Sturmian bounds for Be₂Li₂H₂¹⁵⁺ as a piece of the body-centred cubic lattice

Nuclei 1–6, of charges 4, 3, 3, 1, 4, 1, are fixed at (0,1,1), (1,0,0), (1,2,0), (2,1,1), (2,3,1) and (3,2,2), in units of 0.5/√3. An electron in ℝ³, at distances r₁, …, r₆ from them, has H = −½Δ − 4/r₁ − 3/r₂ − 3/r₃ − 1/r₄ − 4/r₅ − 1/r₆ in atomic units. We enclose its ground energy E.

Bounds are rounded outwards (lower ones down, upper ones up), and the ratios Mv/v up for E's lower bound and down for its upper one. Gaps and percentages of −E come from the printed bounds.

The point group is C₁, and no two sites are equivalent. The table gives the distances Rᵢⱼ, the potential of the other charges Zⱼ, and ⟨H⟩ (rounded up) in each nucleus's own 1s orbital. Distances, overlaps and matrices are shown rounded, but used unrounded.
site | to 1 | to 2 | to 3 | to 4 | to 5 | to 6 | Σ Zⱼ/Rᵢⱼ | 1s energy
1 | 0 | 0.5 | 0.5 | 0.577 | 0.816 | 0.957 | 19.7 | −26.9
2 | 0.5 | 0 | 0.577 | 0.5 | 0.957 | 1 | 20.4 | −23.1
3 | 0.5 | 0.577 | 0 | 0.5 | 0.5 | 0.816 | 24.4 | −26.2
4 | 0.577 | 0.5 | 0.5 | 0 | 0.577 | 0.5 | 27.9 | −13.7
5 | 0.816 | 0.957 | 0.5 | 0.577 | 0 | 0.5 | 17.8 | −25.2
6 | 0.957 | 1 | 0.816 | 0.5 | 0.5 | 0 | 20.9 | −12.5
Site 1 gives E ≤ −26.9, and merging all 16 units of charge gives E ≥ −128.

In the inner product of −½Δ + k²/2, k/rᵢ = Σₙ Pᵢₙ/n, where Pᵢₙ projects on the n² Sturmians of shell n about site i (hydrogen orbitals, all with exponent k). So H ≥ −k²/2 exactly when K = Σ ZᵢPᵢₙ/n is at most k (Birman–Schwinger). Past shell N, replacing 1/n by 1/(N+1) raises K and gives a lower bound on E, while replacing it by 0 gives an upper bound. As Σₙ Pᵢₙ = 1, either leaves a finite matrix.

For N = 1, K ≤ 8 + ½Σ ZᵢPᵢ₁, and that sum's nonzero eigenvalues are those of Mᵢⱼ = S(Rᵢⱼ)Zⱼ, with the overlap S(R) = (1+kR)e^(−kR). For a positive v, the top one lies between the least and greatest (Mv)ᵢ/vᵢ (Collatz–Wielandt). At k = 10.2, S(0.5) = 0.037, S(0.577) = 0.019, S(0.816) = 0.0023, S(0.957) = 0.00062 and the rest are under 0.0005. Here are M and a v:
M | 1 | 2 | 3 | 4 | 5 | 6 | v | Mv/v
1 | 4 | 0.112 | 0.112 | 0.019 | 0.009 | 0.001 | 1 | 4.252
2 | 0.149 | 3 | 0.057 | 0.037 | 0.002 | <0.001 | 1 | 3.247
3 | 0.149 | 0.057 | 3 | 0.037 | 0.149 | 0.002 | 1 | 3.395
4 | 0.076 | 0.112 | 0.112 | 1 | 0.076 | 0.037 | 1 | 1.413
5 | 0.009 | 0.002 | 0.112 | 0.019 | 4 | 0.037 | 1 | 4.179
6 | 0.002 | 0.001 | 0.007 | 0.037 | 0.149 | 1 | 1 | 1.197
So K ≤ 8 + 4.252/2 ≤ 10.2, and E ≥ −52.02.
For the upper bound, K ≥ Σ ZᵢPᵢ₁. At k = 5.4, S(0.5) = 0.249, S(0.577) = 0.182, S(0.816) = 0.066, S(0.957) = 0.035 and S(1) = 0.029. Here are M and a v:
M | 1 | 2 | 3 | 4 | 5 | 6 | v | Mv/v
1 | 4 | 0.746 | 0.746 | 0.182 | 0.263 | 0.035 | 8 | 5.416
2 | 0.995 | 3 | 0.547 | 0.249 | 0.140 | 0.029 | 5 | 5.735
3 | 0.995 | 0.547 | 3 | 0.249 | 0.995 | 0.066 | 7 | 5.540
4 | 0.729 | 0.746 | 0.746 | 1 | 0.729 | 0.249 | 4 | 5.913
5 | 0.263 | 0.105 | 0.746 | 0.182 | 4 | 0.249 | 6 | 5.513
6 | 0.140 | 0.087 | 0.197 | 0.249 | 0.995 | 1 | 2 | 5.950
So K reaches 5.416 ≥ 5.4, and E ≤ −14.58.

More shells, with k tuned, give these bounds in interval arithmetic.
N | functions | tail 16/(N+1) | lower | upper | gap/(−E) | time
1 | 6 | 8 | −50.4 | −14.9 | 116% | 70 ms
2 | 30 | 16/3 | −34.9 | −22.3 | 41% | 50 ms
3 | 84 | 4 | −31.8 | −27.6 | 14% | 60 ms
4 | 180 | 16/5 | −31.2 | −29.7 | 4.9% | 0.1 s
6 | 546 | 16/7 | −30.85 | −30.51 | 1.1% | 0.4 s
8 | 1224 | 16/9 | −30.78 | −30.63 | 0.49% | 2.3 s
9 | 1710 | 8/5 | −30.77 | −30.65 | 0.39% | 3.2 s
From N = 6 to 9 the gap falls like N^−2.6. The upper bound passes site 1's −26.9 by N = 3. An uncertified Ritz calculation in 348 Gaussians gives −30.72.

A cut only misprices the weight beyond it. Here, uncertified, are the N = 9 trial state's weights ⟨Pᵢₙ⟩ in percent, the Gaussians' ⟨1/rᵢ⟩ = −∂E/∂Zᵢ, and the same derivative of the N = 2 lower bound.
site | n=1 | 2 | 3 | 4 | 5 | 6 | n>6 | ⟨1/rᵢ⟩ | at N=2
1 | 32.3 | 33.0 | 23.3 | 7.4 | 1.9 | 0.7 | 1.4 | 2.98 | 4.89
2 | 11.7 | 28.6 | 35.6 | 16.0 | 3.5 | 1.7 | 2.9 | 2.16 | 2.82
3 | 34.1 | 39.2 | 19.6 | 4.1 | 1.1 | 0.5 | 1.4 | 3.08 | 3.32
4 | 11.5 | 37.7 | 37.7 | 8.1 | 1.8 | 0.9 | 2.3 | 2.28 | 2.59
5 | 12.0 | 19.8 | 29.3 | 23.8 | 9.0 | 2.4 | 3.7 | 2.02 | 3.31
6 | 1.0 | 7.8 | 23.6 | 32.1 | 21.5 | 7.0 | 7.0 | 1.35 | 2.31
So ⟨−½Δ⟩ ≈ −30.72 + 4×2.98 + 3×2.16 + 3×3.08 + 2.28 + 4×2.02 + 1.35 ≈ 8.6. Cutting only some sites from 6 shells to 2 drops the lower bound from −30.85 to −32.10 for {5} (4.1% of −E), −31.40 for {2} (1.8%), −31.29 for {6} (1.4%), −31.26 for {1} (1.3%), −31.05 for {3} (0.65%) and −30.95 for {4} (0.33%).

Taking one nucleus away, with the others fixed, releases its repulsion less the rise in E:
removed | N | new E | repulsion lost | net energy released
1 | 10 | [−22.439, −22.363] | [78.70, 78.71] | [70.29, 70.50]
2 | 8 | [−25.29, −25.15] | [61.12, 61.13] | [55.50, 55.77]
3 | 8 | [−23.11, −22.93] | [73.26, 73.27] | [65.42, 65.73]
4 | 8 | [−28.59, −28.42] | [27.85, 27.86] | [25.50, 25.80]
5 | 8 | [−24.44, −24.32] | [71.05, 71.06] | [64.60, 64.85]
6 | 8 | [−29.46, −29.32] | [20.85, 20.86] | [19.40, 19.67]
Losing nucleus 1 provably releases most among these.